From DQ towards DQG, one inequality at a time: sextet TcS, (11e, 8o)

The bond length is set to 2.13 Å. H is the Coulomb Hamiltonian of 11 electrons in the 8 natural orbitals of a ⁶A₁ CASSCF/def2-SVP (core potential on Tc) solution, with 10 inner orbitals (6 a₁, 2 b₁, 2 b₂) kept full. This finite model is defined by its integrals in double precision, and its lower bounds say nothing about the continuum.

Orbitals (C2v labels; main atomic weights):
1 (a₁): σ; S 3p 69%, Tc 4d 26%
2 (b₁), 3 (b₂): π; S 3p 73%, Tc 4d 25%
4 (b₁), 5 (b₂): π*; Tc 4d 74%, S 3p 23%
6 (a₁): σ on Tc; Tc 4d 57%, Tc 5s 30%
7 (a₁), 8 (a₂): Tc 4dδ

The determinant Φ with occupations |22211111⟩ and unpaired spins up lies at −477.4866 hartree. E is H's lowest sextet eigenvalue, in millihartree (mEh) from there, and −E will be called the correlation energy. Starting from the DQ lower bound, how much does each short violated inequality of type G buy?

Energy bounds are rounded outwards (lower ones down, upper ones up). The gaps and percentages that follow come from the printed numbers.

⟨H⟩ is linear in the one- and two-electron density matrices (the moments), so its minimum under conditions that every state obeys is a lower bound, here certified in interval arithmetic. The minimizing moments are called the optimum. With annihilators a, occupations n = a†a and their total N, ⟨B†B⟩ ≥ 0 for any linear combination B of monomials aa (D), a†a† (Q) or a†a (G). The moments are averaged over the sextet (Ψ's below, too), and obey the sum rules ⟨S²⟩ = 35/4 and ⟨X(N − 11)⟩ = 0 for X = 1 or a†a.

Full CI (17 ⁶A₁ functions) gives a state Ψ with the leading weights |22211111⟩ 0.971, |21122111⟩ 0.013, |11221211⟩ 0.0069, |12112211⟩ 0.0069, |11122211⟩ 0.0022 and occupations 1.984, 1.978, 1.978, 1.022, 1.022, 1.016, 1.000, 1.000. Ψ proves E ≤ −14.2400 and is numerically exact, so a lower bound's gap to that is its own slack. DQ gives E ≥ −161.1, a gap of 1031% of the correlation energy, and DQG gives E ≥ −14.4377 (1.4%, in 0.1 s). Each step below finds a few monomials that expose a violation in the last optimum, imposes the condition on all their combinations (a small block of its matrix), and minimizes again. Progress is given as a share of the way from DQ to DQG. Moments are uncertified, and those of the DQ optimum include the occupations 1.992, 1.938, 1.938, 1.021, 1.021, 1.089, 1.000, 1.000.

Step 1. The optimum violates G on orbitals 4 [π*] and 7 [Tc 4dδ]. Take B₁ = a†₄↑a₇↑ and B₂ = a†₄↓a₇↓.
rounded mean of | Ψ | DQ
B₁†B₁ = (1−n₄↑)n₇↑ = n₇↑ − n₄↑n₇↑ | 0.163 | −0.004
B₂†B₂ = (1−n₄↓)n₇↓ = n₇↓ − n₄↓n₇↓ | 0.163 | −0.004
B₁†B₂ = a†₇↑a₄↑a†₄↓a₇↓ = −a†₄↓a†₇↑a₇↓a₄↑ | −0.163 | −0.247
The last column's −0.004 for B₁ is already impossible, and the cross term makes it worse. For B = B₁ + B₂, ⟨B†B⟩ = −0.004 − 0.004 − 2×0.247 = −0.502, against 0.000 in Ψ. Then E ≥ −161.1, with no visible gain.

Step 2. The optimum violates G on orbitals 5 [π*] and 7 [Tc 4dδ]. Take B₁ = a†₇↑a₅↑ and B₂ = a†₇↓a₅↓.
rounded mean of | Ψ | after step 1
B₁†B₁ = n₅↑(1−n₇↑) = n₅↑ − n₅↑n₇↑ | 0.174 | −0.123
B₂†B₂ = n₅↓(1−n₇↓) = n₅↓ − n₅↓n₇↓ | 0.174 | −0.123
B₁†B₂ = a†₅↑a₇↑a†₇↓a₅↓ = −a†₅↑a†₇↓a₇↑a₅↓ | −0.163 | −0.312
The last column's −0.123 for B₁ is already impossible, and the cross term makes it worse. For B = B₁ + B₂, ⟨B†B⟩ = −0.123 − 0.123 − 2×0.312 = −0.870, against 0.022 in Ψ. Then E ≥ −160.8, up by 0.3, and 0.2% of the way.

Step 3. The optimum violates G on orbitals 5 [π*] and 8 [Tc 4dδ]. Take B₁ = a†₅↑a₈↑ and B₂ = a†₅↓a₈↓.
rounded mean of | Ψ | after step 2
B₁†B₁ = (1−n₅↑)n₈↑ = n₈↑ − n₅↑n₈↑ | 0.163 | −0.132
B₂†B₂ = (1−n₅↓)n₈↓ = n₈↓ − n₅↓n₈↓ | 0.163 | −0.132
B₁†B₂ = a†₈↑a₅↑a†₅↓a₈↓ = −a†₅↓a†₈↑a₈↓a₅↑ | −0.163 | −0.311
The last column's −0.132 for B₁ is already impossible, and the cross term makes it worse. For B = B₁ + B₂, ⟨B†B⟩ = −0.132 − 0.132 − 2×0.311 = −0.886, against 0.000 in Ψ. Then E ≥ −159.4, up by 1.4, and 1.2% of the way.

Step 4. The optimum violates G on orbitals 6 [σ on Tc] and 7 [Tc 4dδ]. Take B₁ = a†₇↑a₆↑ and B₂ = a†₇↓a₆↓.
rounded mean of | Ψ | after step 3
B₁†B₁ = n₆↑(1−n₇↑) = n₆↑ − n₆↑n₇↑ | 0.172 | −0.087
B₂†B₂ = n₆↓(1−n₇↓) = n₆↓ − n₆↓n₇↓ | 0.172 | −0.087
B₁†B₂ = a†₆↑a₇↑a†₇↓a₆↓ = −a†₆↑a†₇↓a₇↑a₆↓ | −0.164 | −0.293
The last column's −0.087 for B₁ is already impossible, and the cross term makes it worse. For B = B₁ + B₂, ⟨B†B⟩ = −0.087 − 0.087 − 2×0.293 = −0.760, against 0.016 in Ψ. Then E ≥ −152.4, up by 7.0, and 5.9% of the way.

Step 5. The optimum violates G on orbitals 6 [σ on Tc] and 8 [Tc 4dδ]. For B = a†₆↑a₈↑, B†B = (1−n₆↑)n₈↑ = n₈↑ − n₆↑n₈↑ has the mean 0.164 in Ψ, but −0.385 in that optimum. Then E ≥ −151.8, up by 0.6, and 6.3% of the way.

Step 6. The optimum violates G on orbitals 6 [σ on Tc] and 8 [Tc 4dδ]. Take B₁ = a†₆↑a₈↑ and B₂ = a†₆↓a₈↓.
rounded mean of | Ψ | after step 5
B₁†B₁ = (1−n₆↑)n₈↑ = n₈↑ − n₆↑n₈↑ | 0.164 | 0.000
B₂†B₂ = (1−n₆↓)n₈↓ = n₈↓ − n₆↓n₈↓ | 0.164 | 0.000
B₁†B₂ = a†₈↑a₆↑a†₆↓a₈↓ = −a†₆↓a†₈↑a₈↓a₆↑ | −0.164 | −0.242
In the last column B₁ has a mean square of about zero, which by Cauchy–Schwarz leaves no room for such a cross term. For B = B₁ + B₂, ⟨B†B⟩ = 0.000 + 0.000 − 2×0.242 = −0.484, against 0.000 in Ψ. Then E ≥ −151.3, up by 0.5, and 6.7% of the way.

Step 7. The optimum violates G on orbitals 4 [π*] and 8 [Tc 4dδ]. Take B₁ = a†₄↑a₈↑ and B₂ = a†₄↓a₈↓.
rounded mean of | Ψ | after step 6
B₁†B₁ = (1−n₄↑)n₈↑ = n₈↑ − n₄↑n₈↑ | 0.163 | −0.078
B₂†B₂ = (1−n₄↓)n₈↓ = n₈↓ − n₄↓n₈↓ | 0.163 | −0.078
B₁†B₂ = a†₈↑a₄↑a†₄↓a₈↓ = −a†₄↓a†₈↑a₈↓a₄↑ | −0.163 | −0.282
The last column's −0.078 for B₁ is already impossible, and the cross term makes it worse. For B = B₁ + B₂, ⟨B†B⟩ = −0.078 − 0.078 − 2×0.282 = −0.720, against 0.000 in Ψ. Then E ≥ −148.1, up by 3.2, and 8.9% of the way.

Step 8. The optimum violates G on orbitals 4, 5 [π*], 6 [σ on Tc] and 8 [Tc 4dδ]. Take B₁ = a†₅↑a₄↑ and B₂ = a†₈↑a₆↑.
rounded mean of | Ψ | after step 7
B₁†B₁ = n₄↑(1−n₅↑) = n₄↑ − n₄↑n₅↑ | 0.165 | 0.156
B₂†B₂ = n₆↑(1−n₈↑) = n₆↑ − n₆↑n₈↑ | 0.172 | 0.108
B₁†B₂ = a†₄↑a₅↑a†₈↑a₆↑ = a†₄↑a†₈↑a₆↑a₅↑ | 0.000 | −0.294
In the last column the cross term's size exceeds the Cauchy–Schwarz limit √(0.156×0.108) = 0.130. For B = B₁ + B₂, ⟨B†B⟩ = 0.156 + 0.108 − 2×0.294 = −0.324, against 0.337 in Ψ. Then E ≥ −146.5, up by 1.6, and 10% of the way.

Step 9. The optimum violates G on orbitals 4, 5 [π*], 6 [σ on Tc] and 8 [Tc 4dδ]. Take B₁ = a†₈↑a₆↑ and B₂ = a†₄↑a₅↑.
rounded mean of | Ψ | after step 8
B₁†B₁ = n₆↑(1−n₈↑) = n₆↑ − n₆↑n₈↑ | 0.172 | 0.140
B₂†B₂ = (1−n₄↑)n₅↑ = n₅↑ − n₄↑n₅↑ | 0.165 | 0.123
B₁†B₂ = a†₆↑a₈↑a†₄↑a₅↑ = a†₄↑a†₆↑a₈↑a₅↑ | 0.000 | −0.252
In the last column the cross term's size exceeds the Cauchy–Schwarz limit √(0.140×0.123) = 0.131. For B = B₁ + B₂, ⟨B†B⟩ = 0.140 + 0.123 − 2×0.252 = −0.241, against 0.337 in Ψ. Then E ≥ −145.3, up by 1.2, and 11% of the way.

Step 10. The optimum violates G on orbitals 4, 5 [π*], 6 [σ on Tc] and 7 [Tc 4dδ]. Take B₁ = n₅↑, B₂ = n₄↑ and B₃ = a†₆↑a₇↑.
rounded mean of | Ψ | after step 9
B₁†B₁ = n₅↑ | 0.511 | 0.512
B₂†B₂ = n₄↑ | 0.511 | 0.508
B₃†B₃ = (1−n₆↑)n₇↑ = n₇↑ − n₆↑n₇↑ | 0.164 | 0.110
B₁†B₂ = n₄↑n₅↑ | 0.346 | 0.398
B₁†B₃ = n₅↑a†₆↑a₇↑ | 0.000 | −0.223
B₂†B₃ = n₄↑a†₆↑a₇↑ | 0.000 | 0.234
For B = B₁ − B₂ + B₃, the last column gives ⟨B†B⟩ = 0.512 + 0.508 + 0.110 − 2×0.398 − 2×0.223 − 2×0.234 = −0.580, against 0.494 in Ψ. Then E ≥ −141.0, up by 4.3, and 14% of the way.

Some later steps, taken in the same way:
step | type | the block's lowest eigenvalue | E ≥ | of the way | gap over −E
15 | G | −0.16 | −129.6 | 21% | 810%
20 | G | −0.14 | −122.1 | 27% | 757%
30 | G | −0.11 | −100.1 | 42% | 603%
40 | G | −0.091 | −84.9 | 52% | 496%

At step 10, withdrawing the block of step 1, 2, 3, 4, 5, 6, 7, 8, 9 or 10 would cost 7.4, 7.4, 6.5, 2.9, under 0.1, 1.4, 5.9, 1.9, 1.9 or 4.3 mEh. After step 40, the whole matrix still has an eigenvalue of −0.58 in G.